H₄³⁺ as a long rectangle: a lower bound from the local energy of a combination of Slater functions

An electron moves around these fixed nuclei, with positions (x, y, z) in bohr:
  1: charge 1 at (1.6, 0.8, 0)
  2: charge 1 at (1.6, −0.8, 0)
  3: charge 1 at (−1.6, 0.8, 0)
  4: charge 1 at (−1.6, −0.8, 0)
E is the ground-state energy. In atomic units, without the constant repulsion between the nuclei, H = −∇²/2 + V, where V is the sum over the nuclei of −(charge)/(distance from the nucleus). Write Δ for ∇².
A variational calculation with many Gaussians gives E ≈ −1.9057 (computed). The task is to prove a lower bound without a basis set.

Terms that are alike share a coefficient, and are written as sums:
  Σ is over all the nuclei
  Σ_K is over the pairs (1, 2) and (3, 4), 1.6 apart
  Σ_L is over the pairs (1, 3) and (2, 4), 3.2 apart
  Σ_M is over the pairs (1, 4) and (2, 3), 3.6 apart
Inside a sum, a is the electron's distance from the first nucleus and b from the second. So |∇a| = 1 and Δa = 2/a, and c = ∇a·∇b is the cosine of the angle between the directions to the two nuclei. Also r² = x² + y² + z².

For a positive function P, which may have cusps but no kink across a surface, the local energy of φ = P is
  W = Hφ/φ = V − ΔP/(2P).
For any state ψ, integration by parts gives ⟨ψ|H − W|ψ⟩ = ∫|∇ψ − ψ∇φ/φ|²/2 ≥ 0, so E ≥ inf W (Barta's inequality). If P is a linear combination of fixed functions, W ≥ a given bound is one linear constraint on the coefficients for each point, so the best bound comes from linear programs, and needs no integrals. Only a few constraints are active. Adding a multiple of f to P changes W at the rate ((V − W)f − Δf/2)/P. The sum of these rates, weighted by the active constraints' Lagrange multipliers, is the rate at which the best bound starts to change, so it gives the coefficient's sign. The exception is an f that outgrows P far away, as a negative coefficient would then make P negative. Limits are for ε → 0⁺. Where W diverges, the constraint is that its leading coefficient is not negative, and the rates are those of that coefficient. The rates use the printed coefficients. Multipliers and optimized values are only computed. The multipliers add up to 1, apart from those where W diverges, and negligible ones are left out. “Proved” means that P > 0 and W ≥ the bound were verified for all configurations by interval arithmetic on boxes, with 1/r as a coordinate far away, and with each pole bounded through its coefficient. Proved bounds are rounded down, and the gaps and their percentages come from the bounds and E as printed.

Far away, W tends to −k²/2 if P falls off as exp(−kr), so the bound can only approach E if k ≤ √(−2E) ≈ 1.95. Start with equal orbitals on all the nuclei, P = Σ(exp(−1.7a)). At a nucleus, W has a pole with coefficient 1.7/P minus the charge. For one nucleus of each kind:
  nucleus 1: P ≈ 1.072, coefficient 0.586
No pole is negative, and E ≥ −2.74 is proved, which leaves a gap of 0.83 to the computed E. W is lowest at (0, 0, 0), 1.8 from nuclei 1, 2, 3 and 4, which is constraint (1).

Each new term comes from a scan of simple ones, with exponents and constants sized from the variational calculation. Every candidate in turn is added, with all the coefficients roughly optimized, and is set aside if that fails or makes them very large. One of the rest is picked by how close its bound comes to the computed E, with a penalty for a long formula. The other candidates shown are sampled afterwards, favouring those that gain, but leaving out any that beat it or nearly tie. Pairs of the candidates shown are tried too, though some may be skipped. A pair is kept only if it looks clearly better than those tried that include the term picked and have no tiny coefficient. The search also tries dropping a term that it added earlier. These tries are reported only when they are adopted.

Round 1. About 60 candidates are tried for a term βf, including these:
  f = y² exp(−3√(5 + r²)), Δf = (2 + 9r²y²/(5 + r²) + 3r²y²/((5 + r²)√(5 + r²)) − 21y²/√(5 + r²)) exp(−3√(5 + r²)).
  f = Σ_M(b² exp(−1.7a) + a² exp(−1.7b)), Δf = Σ_M((6 − 3.4b²/a + 2.89b² − 6.8bc) exp(−1.7a) + (6 − 3.4a²/b + 2.89a² − 6.8ac) exp(−1.7b)). It outgrows P far away, so β ≥ 0.
  f = Σ_M(exp(−0.85a − 0.85b)), Δf = Σ_M((−1.7/a − 1.7/b + 1.445(1 + c)) exp(−0.85a − 0.85b)).
  f = Σ_L(b² exp(−1.7a) + a² exp(−1.7b)), Δf = Σ_L((6 − 3.4b²/a + 2.89b² − 6.8bc) exp(−1.7a) + (6 − 3.4a²/b + 2.89a² − 6.8ac) exp(−1.7b)). It outgrows P far away, so β ≥ 0.
  f = Σ_M((a − b) exp(−1.7a) + (b − a) exp(−1.7b)), Δf = Σ_M((2/a − 3.4(a − b)/a − 2/b + 3.4(c − 1) + 2.89(a − b)) exp(−1.7a) + (−2/a + 2/b − 3.4(b − a)/b + 3.4(c − 1) + 2.89(b − a)) exp(−1.7b)).
  f = Σ_L((a − b) exp(−1.7a) + (b − a) exp(−1.7b)), Δf = Σ_L((2/a − 3.4(a − b)/a − 2/b + 3.4(c − 1) + 2.89(a − b)) exp(−1.7a) + (−2/a + 2/b − 3.4(b − a)/b + 3.4(c − 1) + 2.89(b − a)) exp(−1.7b)).
With all the coefficients optimized again:
  f | rate at (1) | best β | bound
  y² exp(−3√(5 + r²)) | −0.0064 | −8.4 | −2.68
  Σ_M(b² exp(−1.7a) + a² exp(−1.7b)) | −9.1 | no gain (meaning under about 1% of what is left to gain)
  Σ_M(exp(−0.85a − 0.85b)) | 0.72 | 4.0 | −2.42
  Σ_L(b² exp(−1.7a) + a² exp(−1.7b)) | −6.6 | no gain
  Σ_M((a − b) exp(−1.7a) + (b − a) exp(−1.7b)) | 3.4 | 0.18 | −2.21
  Σ_L((a − b) exp(−1.7a) + (b − a) exp(−1.7b)) | 2.7 | 0.13 | −2.41
Keep Σ_M((a − b) exp(−1.7a) + (b − a) exp(−1.7b)), so that P = Σ(exp(−1.7a)) + β Σ_M((a − b) exp(−1.7a) + (b − a) exp(−1.7b)).
With β = 0.176, E ≥ −2.21 is proved, which leaves a gap of 0.30.
At the optimum, the active constraints are:
  (1) (2.07, 0, 0), 0.93 from nuclei 1 and 2: multiplier 0.9
  (2) (2.1, 0.8, 0), 0.50 from nucleus 1: multiplier 0.1

Round 2. About 60 candidates are tried for a term γf, including these:
  f = Σ_M((a + b)² exp(−0.85a − 0.85b)), Δf = Σ_M((4(a + b)/a − 1.7(a + b)²/a + 4(a + b)/b − 1.7(a + b)²/b + 4(1 + c) − 6.8(1 + c)(a + b) + 1.445(1 + c)(a + b)²) exp(−0.85a − 0.85b)). It outgrows P far away, so γ ≥ 0.
  f = Σ_M(ab exp(−0.85a − 0.85b)), Δf = Σ_M((2a/b + 2b/a − 1.7a(2 + c) − 1.7b(2 + c) + 2c + 1.445ab(1 + c)) exp(−0.85a − 0.85b)). It outgrows P far away, so γ ≥ 0.
  f = Σ(a² exp(−3a)), Δf = Σ((6 − 18a + 9a²) exp(−3a)).
  f = Σ_L(exp(−1.7a − 0.85b) + exp(−0.85a − 1.7b)), Δf = Σ_L((−3.4/a − 1.7/b + 0.7225(5 + 4c)) exp(−1.7a − 0.85b) + (−1.7/a − 3.4/b + 0.7225(5 + 4c)) exp(−0.85a − 1.7b)).
  f = Σ_L(b² exp(−1.7a) + a² exp(−1.7b)). It outgrows P far away, so γ ≥ 0.
With all the coefficients optimized again:
  f | rates at (1), (2) | weighted sum | best γ | bound
  Σ_M((a + b)² exp(−0.85a − 0.85b)) | −0.11, −1.3 | −0.23 | no gain
  Σ_M(ab exp(−0.85a − 0.85b)) | −0.068, −0.46 | −0.11 | no gain
  Σ(a² exp(−3a)) | 0.61, 0.058 | 0.55 | 0.082 | −2.168
  Σ_L(exp(−1.7a − 0.85b) + exp(−0.85a − 1.7b)) | −0.11, −0.086 | −0.11 | −0.33 | −2.169
  Σ_L(b² exp(−1.7a) + a² exp(−1.7b)) | 8.4, 46 | 12 | 0.0089 | −2.130
Keep Σ_L(b² exp(−1.7a) + a² exp(−1.7b)), so that P = Σ(exp(−1.7a)) + β Σ_M((a − b) exp(−1.7a) + (b − a) exp(−1.7b)) + γ Σ_L(b² exp(−1.7a) + a² exp(−1.7b)).
With γ = 0.009 and β = 0.199, E ≥ −2.14 is proved, which leaves a gap of 0.23.

Round 3. About 60 candidates are tried for a term δf, including these:
  f = Σ_M(exp(−0.85a − 0.85b)).
  f = Σ(a³ exp(−1.7a)), Δf = Σ((12a − 13.6a² + 2.89a³) exp(−1.7a)). It outgrows P far away, so δ ≥ 0.
  f = exp(−1.7√(2 + r²)), Δf = (2.89r²/(2 + r²) + 1.7r²/((2 + r²)√(2 + r²)) − 5.1/√(2 + r²)) exp(−1.7√(2 + r²)).
  f = Σ_K(ab exp(−0.85a − 0.85b)), Δf = Σ_K((2a/b + 2b/a − 1.7a(2 + c) − 1.7b(2 + c) + 2c + 1.445ab(1 + c)) exp(−0.85a − 0.85b)).
  f = Σ_M((a − b)² exp(−0.85a − 0.85b)), Δf = Σ_M((4(a − b)/a − 1.7(a − b)²/a − 4(a − b)/b − 1.7(a − b)²/b + 4(1 − c) + 1.445(1 + c)(a − b)²) exp(−0.85a − 0.85b)).
  f = Σ_M(ab exp(−1.5a − 1.5b)), Δf = Σ_M((2a/b + 2b/a − 6a − 6b + 2c + 4.5ab − 3ac − 3bc + 4.5abc) exp(−1.5a − 1.5b)).
  f = Σ_L((a² − b²) exp(−3a) + (b² − a²) exp(−3b)), Δf = Σ_L((−18a + 6b²/a + 9a² − 9b² + 12bc) exp(−3a) + (6a²/b − 18b − 9a² + 12ac + 9b²) exp(−3b)).
With all the coefficients optimized again:
  f | best δ | bound
  Σ_M(exp(−0.85a − 0.85b)) | 0.13 | −2.108
  Σ(a³ exp(−1.7a)) | no gain
  exp(−1.7√(2 + r²)) | 0.068 | −2.106
  Σ_K(ab exp(−0.85a − 0.85b)) | no gain
  Σ_M((a − b)² exp(−0.85a − 0.85b)) | −0.026 | −2.108
  Σ_M(ab exp(−1.5a − 1.5b)) | 0.29 | −2.107
  Σ_L((a² − b²) exp(−3a) + (b² − a²) exp(−3b)) | −0.0059 | −2.080
Keep Σ_L((a² − b²) exp(−3a) + (b² − a²) exp(−3b)), so that P = Σ(exp(−1.7a)) + β Σ_M((a − b) exp(−1.7a) + (b − a) exp(−1.7b)) + γ Σ_L(b² exp(−1.7a) + a² exp(−1.7b)) + δ Σ_L((a² − b²) exp(−3a) + (b² − a²) exp(−3b)).
With δ = −0.006, γ = 0.02 and β = 0.248, E ≥ −2.084 is proved, which leaves a gap of 0.18.

So far, P = Σ(exp(−1.7a)) + 0.248 Σ_M((a − b) exp(−1.7a) + (b − a) exp(−1.7b)) + 0.02 Σ_L(b² exp(−1.7a) + a² exp(−1.7b)) − 0.006 Σ_L((a² − b²) exp(−3a) + (b² − a²) exp(−3b))
gives E ≥ −2.084. The gap is 9.4% of the binding energy, −E.

The search went further, and tried other values of k. Those steps are left out, as each gained little or was not proved, but they did lead to a better bound. The best one proved is E ≥ −2.065, which leaves a gap of 0.16, and comes from
  P = Σ(exp(−1.7a)) + 0.246 Σ_M((a − b) exp(−1.7a) + (b − a) exp(−1.7b)) + 0.015 Σ_L(b² exp(−1.7a) + a² exp(−1.7b)) − 0.012 Σ_L((a² − b²) exp(−3a) + (b² − a²) exp(−3b)) + 0.3 Σ_K(ab exp(−1.5a − 1.5b)).